Two electrons and a fixed charge of −1 in a cavity of radius 1.5, lowest ¹Pᵉ state: a two-sided bound from Temple's inequality, and the terms that raise the lower bound

Electrons 1 and 2 move around a fixed centre of charge −1. Their distances from it are a and b, and from each other u, and ∇ acts on the coordinates of both. A hard wall confines them to a ≤ 1.5 and b ≤ 1.5. E is the lowest level with orbital angular momentum 1 and even parity whose spatial wave function is symmetric in 1 and 2. In atomic units
  H = −∇²/2 + V, with V = 1/a + 1/b + 1/u.
The task is to bound E from both sides, without a basis set. Proved bounds are rounded outwards at each step, starting from unrounded values. The window and the final percentages come from the printed energies, and a number after “at most” is rounded up.

Use Hylleraas's coordinates s = a + b, t = a − b and u. Let p = ab, and let c = (a² + b² − u²)/(2ab) be the cosine of the angle at the centre. So V = 1/u + s/p, and the configurations are |t| ≤ u ≤ s, with a ≤ 1.5 and b ≤ 1.5. The Cartesian coordinates x₁, y₁, x₂, y₂ are measured from the centre. The lowest state with angular momentum 0 about the z axis is unique and has no nodes beyond those that its symmetry forces, so it is χ times a function of s, t and u that is even in t, where χ = (x₁y₂ − y₁x₂)st. As ∇²χ = 0, ∇²(χf) = χΔf, where Δf = ∇²f + 2∇χ·∇f/χ. Then
  |∇s|² = 2, |∇t|² = 2, |∇u|² = 2, ∇s·∇t = 0, ∇s·∇u = s(1 − c)/u, ∇t·∇u = t(1 + c)/u, Δs = 4/s + 4s/p, Δt = 4/t − 4t/p, Δu = 12/u.

Let E₁ be the next level among states of this form, or the start of their continuum if there is none. On these states (H − E)(H − E₁) ≥ 0, as no level lies between. For a trial state with mean ⟨H⟩ < E₁ and variance σ² = ⟨H²⟩ − ⟨H⟩², that gives
  ⟨H⟩ − σ²/(E₁ − ⟨H⟩) ≤ E ≤ ⟨H⟩ (Temple's inequality).
E₁ may be replaced by a proved lower bound that is still above ⟨H⟩, but not by a variational estimate, which is too high. So first bound E₁ from below.

Leaving out the nonnegative terms 1/a + 1/b + 1/u can only lower each level. What is left is K = −∇²/2. The particles move independently in the cavity, where an orbital has energy j²/4.5, where j is a zero of a spherical Bessel function. The two lowest states of this symmetry are 1p2p (j² > 20.19 and 59.67) and 1d2d (j² > 33.21 and 82.71). This proves E₁ ≥ 25.76.

So use E₁ ≥ 25.76. Now take ψ = χwP exp(−S), where w = 2.25 − 1.5s + 0.25s² − 0.25t² vanishes on the wall. For any function g,
  H(χg exp(−S)) = χ(Wg + ∇S·∇g − Δg/2) exp(−S), with W = V + ΔS/2 − |∇S|²/2.
The variance is the mean square of Hψ/ψ − ⟨H⟩, the deviation of the local energy. Each round shows how much of it lies in a few regions, but chooses its term by scanning a fixed list of 30 terms for P and 5 for S. A constant in a denominator is tried at two values, and the better is used. Terms are ranked by the lower bound that they give. The best term, one of the next four, the one with the lowest ⟨H⟩ and a few drawn at random are shortlisted and optimized more thoroughly, and the best of them is kept. A large variational calculation, which is no part of the proof, is done first to set the regions and the constants, to measure gains and to judge when to stop.
The tables below are only computed. Those of the shortlists use unrounded values, and leave out near-ties with the best. For each state that is kept, P is optimized again after S is rounded, and ⟨H⟩ and σ² are enclosed by quadrature with rigorous error bounds.

Start with S = 0 and P = 1.
Then ⟨H⟩ ≈ 24.139 and σ² ≤ 210. Temple's correction is at most 210/1.62 ≤ 130, which proves −106 ≤ E ≤ 24.14.

Round 1. Of six regions, which may overlap, those with the most variance are:
  region | probability | share of σ² | mean deviation there
  max(a, b) > 1.3 | 28% | 88% | 13
  c < −0.7 | 6% | 6% | within ±0.5
  c > 0.6 | 10% | 10% | within ±0.5
With all the parameters optimized again for each shortlisted term:
  term | its coefficient | ⟨H⟩ | σ² | lower bound
  s² + t² in S | 0.42 | 21.622 | 6.41 | 20.07
  s²t² in P | −0.16 | 23.395 | 91.9 | −15.5
  t⁴ in P | −0.36 | 23.937 | 169 | −68.5
  s² in P | −0.14 | 21.890 | 27.8 | 14.71
Keep s² + t² in S. Rounded, S = 0.42(s² + t²) and P = 1.
Then ⟨H⟩ ≈ 21.612 and σ² ≤ 6.39. Temple's correction is at most 6.39/4.14 ≤ 1.55, which proves 20.06 ≤ E ≤ 21.62.

Round 2. Of six regions, which may overlap, those with the most variance are:
  region | probability | share of σ² | mean deviation there
  min(a, b) < 0.37 | 13% | 51% | 4.1
  s < 1.3 | 10% | 43% | 4.4
  max(a, b) > 1.3 | 10% | 22% | 0.4
With all the parameters optimized again for each shortlisted term:
  term | its coefficient | ⟨H⟩ | σ² | lower bound
  t⁶ in P | −0.049 | 21.5894 | 5.85 | 20.19
  u²/s in P | no gain (meaning under about 1% of what is left to gain)
  s² in P | 1.9 | 21.3860 | 0.817 | 21.199
  1/(3 + s) in P | −3.4 | 21.4151 | 1.46 | 21.080
Keep s² in P. Rounded, S = 0.63(s² + t²) and P = 1 + 2s².
Then ⟨H⟩ ≈ 21.3876 and σ² ≤ 0.828. Temple's correction is at most 0.828/4.37 ≤ 0.190, which proves 21.197 ≤ E ≤ 21.388.

Round 3. Of six regions, which may overlap, those with the most variance are:
  region | probability | share of σ² | mean deviation there
  u < 0.84 | 10% | 13% | 0.8
  max(a, b) > 1.3 | 11% | 64% | −0.7
  c > 0.6 | 10% | 15% | 0.5
With all the parameters optimized again for each shortlisted term:
  term | its coefficient | ⟨H⟩ | σ² | lower bound
  1/(2 + 0.5s + 0.5t) + 1/(2 + 0.5s − 0.5t) in P | −1.1 | 21.3948 | 0.579 | 21.262
  t² in S | −0.076 | 21.3871 | 0.720 | 21.222
  s²t² in P | 0.22 | 21.3876 | 0.726 | 21.222
  st² in P | 0.38 | 21.3856 | 0.714 | 21.222
  1/(1 + s) in P | −2.5 | 21.3841 | 0.759 | 21.211
Keep 1/(2 + 0.5s + 0.5t) + 1/(2 + 0.5s − 0.5t) in P, although 1/(1 + s) in P gives a lower ⟨H⟩. Rounded, S = 0.3(s² + t²) and P = 1 − 0.044s² − 1.05(1/(2 + 0.5s + 0.5t) + 1/(2 + 0.5s − 0.5t)).
Then ⟨H⟩ ≈ 21.3931 and σ² ≤ 0.583. Temple's correction is at most 0.583/4.36 ≤ 0.134, which proves 21.259 ≤ E ≤ 21.394.

Round 4. Of six regions, which may overlap, those with the most variance are:
  region | probability | share of σ² | mean deviation there
  min(a, b) < 0.37 | 9% | 30% | 0.5
  s < 1.3 | 6% | 20% | 0.2
  max(a, b) > 1.3 | 11% | 24% | 0.2
With all the parameters optimized again for each shortlisted term:
  term | its coefficient | ⟨H⟩ | σ² | lower bound
  t² in S | 0.20 | 21.37493 | 0.152 | 21.3403
  u³/s in P | −0.0014 | 21.39706 | 0.580 | 21.264
  s³ in P | 0.013 | 21.38432 | 0.409 | 21.2909
  s in S | −1.2 | 21.37337 | 0.108 | 21.3488
  u in S | −0.099 | 21.39019 | 0.538 | 21.2672
Keep s in S. Rounded, S = 0.54(s² + t²) − 1.27s and P = 1 − 0.079s² − 0.48(1/(2 + 0.5s + 0.5t) + 1/(2 + 0.5s − 0.5t)).
Then ⟨H⟩ ≈ 21.37367 and σ² ≤ 0.111. Temple's correction is at most 0.111/4.38 ≤ 0.0254, which proves 21.3482 ≤ E ≤ 21.3737.

Round 5. Of six regions, which may overlap, those with the most variance are:
  region | probability | share of σ² | mean deviation there
  u < 0.84 | 9% | 38% | 0.47
  max(a, b) > 1.3 | 11% | 25% | −0.14
  c > 0.6 | 10% | 35% | 0.47
With all the parameters optimized again for each shortlisted term:
  term | its coefficient | ⟨H⟩ | σ² | lower bound
  s in P | −0.28 | 21.37184 | 0.0543 | 21.3595
  u³/s² in P | no gain
  t²/(3 + u) in P | −0.13 | 21.37140 | 0.0568 | 21.3584
  st²u in P | −0.0044 | 21.37282 | 0.0755 | 21.3556
  u in S | −0.097 | 21.36853 | 0.0645 | 21.3538
Keep s in P, although u in S gives a lower ⟨H⟩. Rounded, S = 0.47(s² + t²) − 1.5s and P = 1 + 0.0264s² − 0.615(1/(2 + 0.5s + 0.5t) + 1/(2 + 0.5s − 0.5t)) − 0.2954s.
Then ⟨H⟩ ≈ 21.37183 and σ² ≤ 0.0551. Temple's correction is at most 0.0551/4.38 ≤ 0.0126, which proves 21.3592 ≤ E ≤ 21.3719.
Only five rounds were planned, so stop here.

The window is 0.013 wide. The large variational calculation gives E ≈ 21.3666 and E₁ ≤ 29.18 (computed). So 58% of the window lies below E, and a better bound on E₁ could cut Temple's correction by at most 44%.